Moment hierarchy for a Kitaev–Γ-type model on the star lattice, K = (−1, −1), Γ = 0.2

Spins 1/2 with Pauli matrices σ = (X, Y, Z) sit on the infinite star lattice (3.12²). Its 2D cell has six sites (A1 to A6), and A6(1,0) is A6 shifted by (1,0) cells. Each cell's nine bonds form two symmetry classes:
class 1, K₁ = −1: x-bonds A1–A2, A3–A4; y-bonds A1–A6, A4–A5; z-bonds A2–A6, A3–A5 (making triangles)
class 2, K₂ = −1: x-bond A5–A6(1,0); y-bond A2–A3; z-bond A1–A4(0,−1) (making dimers)
H = Σ K σᵞᵢσᵞⱼ + Γ Σ (σᵅᵢσᵝⱼ + σᵝᵢσᵅⱼ) counts each bond once, with Γ = 0.2. Here γ is the bond's own axis, and α and β are the other two. Bound the ground-state energy per site, e.

Bounds and proved ranges are rounded outwards (lower ends down, upper ends up). Gaps and percentages come from the printed numbers.

Let k₁, k₂ be the means of ⟨σᵞσᵞ⟩ over each class and g₁, g₂ those of ⟨σᵅσᵝ + σᵝσᵅ⟩ over each class. Then e = −k₁ − 0.5 k₂ + 0.2 g₁ + 0.1 g₂. A symmetry that permutes the bonds' axes permutes X, Y and Z with them, by a rotation that includes time reversal if the permutation is odd. One bond is diagonal in Bell states, with levels 1, 1, −1.4, −0.6. Term by term, e ≥ −(3/2) × 1.4 = −2.1000.

Any state bounds e from above. These repeat a unit along the given cell vectors, perhaps with commuting or disjoint gates on top, so that interval arithmetic can evaluate them on the infinite lattice.
optimized unit | repeated by | e ≤
18 unentangled spins | (1,1) (1,−2) | −0.6508
18 spins with 27 commuting gates exp(−iθSᶻSᶻ), one a bond, in local axes | (1,1) (1,−2) | −0.9161
one 12-site cluster | (1,0) (1,−2) | −0.9109
one 15-site and one 9-site cluster joined by five 4-site gates | (2,−2) (1,1) | −0.9609

The matrix ⟨P†Q⟩ over any list of operators is positive semidefinite in every state. A ground state averaged over symmetries keeps its energy, so entries can be equated under translations and 12 point operations, and many vanish or coincide by spin symmetries and time reversal. Optimizing over the remaining entries, or moments, is a semidefinite program, whose dual certificate is verified in interval arithmetic. The list is centred on A1, with 1 included, and reach is the sum of an operator's sites' distances from the centre, in bonds. For example, with A1, A2, A6, A4(0,−1) as sites 0 to 3, the matrix's real part includes
P \ Q | X₀ | X₁ | Y₃ | iZ₀Y₂ | iZ₀Z₁
X₀ | 1 | k₁ | (1/2)g₂ | k₁ | ⟨Y₀Z₁⟩
X₁ | k₁ | 1 | ⟨X₁Y₃⟩ | 0 | ⟨Z₀Y₁⟩
Y₃ | (1/2)g₂ | ⟨X₁Y₃⟩ | 1 | 0 | 0
iZ₀Y₂ | k₁ | 0 | 0 | 1 | ⟨Z₁Y₂⟩
iZ₀Z₁ | ⟨Y₀Z₁⟩ | ⟨Z₀Y₁⟩ | 0 | ⟨Z₁Y₂⟩ | 1

rung | operators added (how many) | moments | e ≥ | relative gap to −0.9609 | uncertified k₁, k₂, g₁, g₂ | seconds
1 | X, Y, Z to reach 1 (12); H's own bond strings to reach 1 (9) | 12 | −1.1303 | 18% | 0.56, 0.58, −0.77, −1.32 | <0.1
2 | X, Y, Z to reach 3 (42); H's own bond strings to reach 6 (51) | 251 | −1.1183 | 16% | 0.54, 0.60, −0.64, −1.50 | 0.1
3 | other Pauli strings on bonds to reach 4 (54) | 529 | −1.0591 | 10% | 0.49, 0.59, −0.68, −1.35 | 0.2
4 | products of spins two steps apart to reach 3 (72) | 1171 | −1.0460 | 8.9% | 0.49, 0.60, −0.63, −1.33 | 1
5 | three-spin products to reach 2 (81) | 1294 | −1.0356 | 7.8% | 0.48, 0.60, −0.62, −1.33 | 2
6 | X, Y, Z to reach 5 (102); H's own bond strings to reach 9 (117); other Pauli strings on bonds to reach 7 (150); three-spin products to reach 5 (270) | 6916 | −1.0117 | 5.3% | 0.48, 0.57, −0.61, −1.26 | 95
Three-spin products live on connected triples.

Starting from rung 5's −1.0356, each group of operators is either dropped or extended by one shell, and the extensions' gains were used to choose rung 6:
operators | e ≥ if dropped | next reach (how many) | moments | e ≥ if extended
X, Y, Z | −1.0405 | 4 (66) | 1752 | −1.0319
H's own bond strings | −1.0397 | 7 (75) | 1672 | −1.0299
other Pauli strings on bonds | −1.0414 | 5 (90) | 1754 | −1.0281
products of spins two steps apart | −1.0399 | 4 (126) | 2039 | −1.0330
three-spin products | −1.0460 | 3 (189) | 1540 | −1.0271
Dropping three-spin products costs most, 0.0104 or 14% of that rung's gap. Of the extensions that were run, that of three-spin products gains most, 0.0085 or 11% of that rung's gap.

Rung 6 raises the −2.1000 found by hand to −1.0117, with a separate certificate that isn't printed. So −1.0117 ≤ e ≤ −0.9609, which is 0.3101 to 0.3609 below the unentangled state's −0.6508. Diagonalizing 12 sites with periods (1,0) (1,−2) gives an uncertified −0.9765. Minimizing and maximizing a mean under rung 5 and e ≤ −0.9609 bounds it too.
symmetry-averaged mean | rung 6, uncertified | best trial state | proved range
k₁ | 0.478 | 0.477 | 0.279 to 0.575
k₂ | 0.571 | 0.482 | 0.253 to 0.866
g₁ | −0.611 | −0.668 | not run
g₂ | −1.264 | −1.095 | −1.794 to −0.407

At other values of Γ, rung 5 and a state with commuting gates, its repeating unit and angles chosen afresh for each row, give these bounds, beside the rung's uncertified means:
Γ | e ≥ | e ≤ | relative gap | k₁ | k₂ | g₁ | g₂
−0.4 | −1.3518 | −1.2584 | 7.4% | 0.45 | 0.62 | 0.95 | 1.03
−0.2 | −1.0620 | −0.9892 | 7.4% | 0.46 | 0.63 | 0.89 | 1.07
0 | −0.8047 | −0.7204 | 12% | 0.50 | 0.61 | 0.00 | 0.00
0.4 | −1.2980 | −1.1667 | 11% | 0.48 | 0.58 | −0.68 | −1.31
0.6 | −1.5671 | −1.4208 | 10% | 0.47 | 0.56 | −0.71 | −1.30
1 | −2.1172 | −1.9332 | 9.5% | 0.45 | 0.54 | −0.74 | −1.30